Casimir bounds for spins 1/2 and 2 on a decagonal bipyramid

Sites 1, 2, 4, 6, 7, 9 have spin s = 2; sites 3, 5, 8, 10, 11, 12 have spin s = 1/2. H = Σ J Sᵢ·Sⱼ over 30 bonds:
J = 4 on 1–10, 1–11, 1–12, 2–3, 2–11, 2–12, 3–4, 4–5, 5–6, 6–11, 6–12, 7–8, 7–11, 7–12, 8–9, 9–10
J = 1 on 1–2, 3–11, 3–12, 4–11, 4–12, 5–11, 5–12, 6–7, 8–11, 8–12, 9–11, 9–12, 10–11, 10–12
Bound E₀, the lowest of its 1,000,000 energies, by splitting H into solvable pieces.

Bounds, including those in the coupled state's steps, are rounded outwards (lower ones down, upper ones up). Gaps, the slack and its shares come from the printed numbers.

If H is a sum of pieces, E₀ is at least the sum of their lowest eigenvalues. S(A) sums the spins on the sites A, so S(A)² = Σ s(s+1) + 2Σ Sᵢ·Sⱼ. Two such spins of sizes a and b, coupled to c (written a ⊗ b → c), have S(A)·S(B) = [c(c+1) − a(a+1) − b(b+1)]/2. Images are under the 8 symmetries generated by (11 12), (1 7)(2 6)(3 5)(8 10) and (1 6)(2 7)(3 8)(4 9)(5 10).

Minimizing each bond, E₀ ≥ −2×2×(2 + 1) − 16×4×(1/2)×(2 + 1) − 8×(1/2)×(1/2 + 1) − 4×(1/2)×(2 + 1) = −120. That would need S₁₁·S(1…10) = −6×1.5 − 4×0.75 = −12, below its minimum −7.5.

A star is a site with some of its neighbours. A linear program shares the couplings among stars:
  S₁₁·S(1…10) ≥ −(1/2)×(14 + 1) = −7.5; likewise S₁₂·S(1…10)
  2.5 S₁₁·S(1,2,6,7) ≥ −2.5×(1/2)×(8 + 1) = −11.25; likewise S₁₂·S(1,2,6,7)
  0.5 S₁·S(2,11,12) ≥ −0.5×2×(3 + 1) = −4; likewise S₂·S(1,11,12), S₆·S(7,11,12) and S₇·S(6,11,12)
  4 S₃·S(2,4) ≥ −4×(1/2)×(4 + 1) = −10; likewise S₅·S(4,6), S₈·S(7,9) and S₁₀·S(1,9)
Pairs in several pieces get their full J: 2×0.5 = 1 on 1–2; 2.5 + 1 + 0.5 = 4 on 1–11 (and pairs equivalent by symmetry). So E₀ ≥ −2×7.5 − 2×11.25 − 4×4 − 4×10 = −93.5. No weights do better: ⟨Sᵢ·Sⱼ⟩ = −5.75 on 1–2; −1 on 1–10, 4–11; −1.125 on 1–11; −1.5 on 3–4; −0.25 on 3–11 (and images) obeys all such inequalities at this energy. But it makes S(1,2,11)² = 12.75 + 2×(−5.75 − 2×1.125) = −3.25, below its minimum 0.75.

Adding triangles:
  S₁₁·S(1,2,4,6,7,9) ≥ −(1/2)×(12 + 1) = −6.5; likewise S₁₂·S(1,2,4,6,7,9)
  2.5 S₁₁·S(1,2,6,7) ≥ −2.5×(1/2)×(8 + 1) = −11.25; likewise S₁₂·S(1,2,6,7)
  S₃·S(2,4,11) ≥ −(1/2)×(9/2 + 1) = −2.75 [8 images]
  0.25 S(1,2,11)² ≥ 0.25×(1/2)×(3/2) = 0.1875; likewise S(1,2,12)², S(6,7,11)² and S(6,7,12)²
  2 S₃·S(2,4) ≥ −2×(1/2)×(4 + 1) = −5; likewise S₅·S(4,6), S₈·S(7,9) and S₁₀·S(1,9)
Pairs in several pieces get their full J: 2×0.5 = 1 on 1–2; 2 + 2×1 = 4 on 1–10, 3–4; 2.5 + 1 + 0.5 = 4 on 1–11 (and pairs equivalent by symmetry). Subtract the squares' s(s+1) terms, 1×0.75 + 2×6 = 12.75. So E₀ ≥ −2×6.5 − 2×11.25 − 8×2.75 + 4×0.1875 − 4×5 − 12.75 = −89.5. Bicliques such as S(11,12)·S(1…10) gain nothing.

S(A)², S(B)² and S(A)·S(B) commute, so mixed pieces are solvable too, bonded or not:
  (43/50) S₁₁·S(1,2,4,6,7,9) + (1/50) S(1,2,4,6,7,9)² is least at 1/2 ⊗ 10 → 19/2: (43/50)×(−11/2) + (1/50)×110 = −253/100 [2 images]
  −(7/50) S(1,2)·S(6,7,11) + (9/200) S(1,2)² + (13/200) S(6,7,11)² is least at 4 ⊗ 7/2 → 15/2: −(7/50)×14 + (9/200)×20 + (13/200)×(63/4) = −29/800 [4 images]
  −(1/25) S₄·S(1,2,6,11) + (1/100) S(1,2,6,11)² is least at 2 ⊗ 7/2 → 11/2: −(1/25)×7 + (1/100)×(63/4) = −49/400 [8 images]
  (149/50) S₁₁·S(1,2,6,7) + (1/10) S(1,2,6,7)² is least at 1/2 ⊗ 7 → 13/2: (149/50)×(−4) + (1/10)×56 = −158/25 [2 images]
  S₃·S(2,4,11) + (11/200) S(2,4,11)² is least at 1/2 ⊗ 9/2 → 4: (−11/4) + (11/200)×(99/4) = −1111/800 [8 images]
  2 S₃·S(2,4) − (7/100) S(2,4)² is least at 1/2 ⊗ 4 → 7/2: 2×(−5/2) − (7/100)×20 = −32/5 [4 images]
  −(2/25) S₄·S₉ ≥ −(2/25)×2×2 = −8/25
Pairs in several pieces get their full J: 2×1/5 + 2×13/100 + 2×9/100 + 2×1/25 + 4×1/50 = 1 on 1–2; 2×1/25 − 2×1/25 = 0 on 1–4; 2×1/5 + 2×1/25 + 4×1/50 − 4×7/50 = 0 on 1–6, 1–7; 2×11/100 + 2×1/25 − 4×1/25 − 7/50 = 0 on 1–9; 2 + 2×1 = 4 on 1–10, 3–4; 149/50 + 43/50 + 13/100 + 11/100 + 3×1/50 − 7/50 = 4 on 1–11; 2×1/25 − 2/25 = 0 on 4–9; 43/50 + 2×11/100 − 2×1/25 = 1 on 4–11 (and pairs equivalent by symmetry). Subtract the squares' s(s+1) terms, (39/50)×(3/4) + (62/25)×6 = 3093/200. So E₀ ≥ −2×253/100 − 4×29/800 − 8×49/400 − 2×158/25 − 8×1111/800 − 4×32/5 − 8/25 − 3093/200 = −1783/25.

Any state's mean energy bounds E₀ from above. A collinear state with 3, 5, 8, 10, 11, 12 down frustrates 1–2, 3–11, 3–12, 5–11, 5–12, 6–7, 8–11, 8–12, 10–11, 10–12 and gives −16×4 − 4×1 + 8×0.25 + 2×4 = −58. In a coupled state Sᵢ acts as gᵢS(A) (projection theorem), with g = 1 at first. Joining A to B adds the energy K times the product S(A)·S(B), where K = Σ J gᵢgⱼ over the bonds between them:
  Align S(1,9) to 4: g = 1/2.
  Align S(4,6) to 4: g = 1/2.
  Align S(11,12) to 1: g = 1/2.
  S(1,9) with S₁₀, 4 ⊗ 1/2 → 7/2: product (15.75 − 20 − 0.75)/2 = −2.5, K = 2×4×(1/2) = 4, energy −10; g scales by (20 − 2.5)/15.75 = 10/9 and −1/9.
  S(1,9,10) with S₇, 7/2 ⊗ 2 → 11/2: product (35.75 − 15.75 − 6)/2 = 7, K = 0, energy 0; g scales by (15.75 + 7)/35.75 = 7/11 and 4/11.
  S(1,7,9,10) with S₈, 11/2 ⊗ 1/2 → 5: product (30 − 35.75 − 0.75)/2 = −3.25, K = 4×(4/11) + 4×(35/99) = 284/99, energy −923/99; g scales by (35.75 − 3.25)/30 = 13/12 and −1/12.
  S(4,6) with S₅, 4 ⊗ 1/2 → 7/2: product (15.75 − 20 − 0.75)/2 = −2.5, K = 2×4×(1/2) = 4, energy −10; g scales by (20 − 2.5)/15.75 = 10/9 and −1/9.
  S₂ with S(4,5,6), 2 ⊗ 7/2 → 11/2: product (35.75 − 6 − 15.75)/2 = 7, K = 0, energy 0; g scales by (6 + 7)/35.75 = 4/11 and 7/11.
  S(2,4,5,6) with S₃, 11/2 ⊗ 1/2 → 5: product (30 − 35.75 − 0.75)/2 = −3.25, K = 4×(4/11) + 4×(35/99) = 284/99, energy −923/99; g scales by (35.75 − 3.25)/30 = 13/12 and −1/12.
  S(1,7,8,9,10) with S(2…6), 5 ⊗ 5 → 10: product (110 − 30 − 30)/2 = 25, K = 2×1×(455/1188)×(13/33) < 0.30176, energy < 7.544; g scales by 1/2 and 1/2.
  S(1…10) with S(11,12), 10 ⊗ 1 → 9: product (90 − 110 − 2)/2 = −11, K = 4×4×(455/2376)×(1/2) + 4×4×(13/66)×(1/2) + 4×1×(−1/24)×(1/2) + 4×1×(455/2376)×(1/2) + 4×1×(−91/2376)×(1/2) = 1319/396, energy −1319/36.
So E₀ ≤ −2×10 − 2×923/99 + 7.544 − 1319/36 < −67.741, with S = 9.

method | certified E₀ | relative gap to −69.473
30 bonds | ≥ −120.000 | 73%
+ 2136 stars | ≥ −93.500 | 35%
+ 20 triangles | ≥ −89.500 | 29%
+ 1043 bicliques | ≥ −89.500 | 29%
29 pieces as above | ≥ −71.320 | 2.7%
best mixed pieces found on pairs, ≤ 6 connected sites, stars or bicliques (0.8 s) | ≥ −70.948 | 2.1%
SDP, ⟨O†O⟩ ≥ 0 for O linear in the spins (19 moments, <0.1 s) | ≥ −126.250 | 82%
SDP, O quadratic (397 moments, 0.6 s) | ≥ −69.593 | 0.17%
collinear | ≤ −58.000 | 17%
coupled | ≤ −67.741 | 2.5%
matrix-product state (60 multiplets kept, S = 9, 2 s) | ≤ −69.473 | 0

Uncertified ⟨Sᵢ·Sⱼ⟩, averaged over images, in the matrix-product state (coupled state in brackets): 3.75 (3.77) on 1–2, −1.25 (−1.22) on 1–10, −1.10 (−1.07) on 1–11, −1.23 (−1.20) on 3–4, 0.21 (0.22) on 3–11, −0.92 (−1.05) on 4–11. The last split's slack, −69.473 + 71.32 = 1.847, divides among its pieces by how far their means in that state (from unrounded correlations) exceed their minima:
piece | mean | minimum | share with images
−0.14 S(1,2)·S(6,7,11) + 0.045 S(1,2)² + 0.065 S(6,7,11)² | 0.085 | −29/800 | 26%
−0.04 S₄·S(1,2,6,11) + 0.01 S(1,2,6,11)² | −0.071 | −0.1225 | 22%
2.98 S₁₁·S(1,2,6,7) + 0.1 S(1,2,6,7)² | −6.17 | −6.32 | 16%
0.86 S₁₁·S(1,2,4,6,7,9) + 0.02 S(1,2,4,6,7,9)² | −2.395 | −2.53 | 15%
2 S₃·S(2,4) − 0.07 S(2,4)² | −6.350 | −6.4 | 11%
S₃·S(2,4,11) + 0.055 S(2,4,11)² | −1.370 | −1111/800 | 8%
−0.08 S₄·S₉ | −0.286 | −0.32 | 2%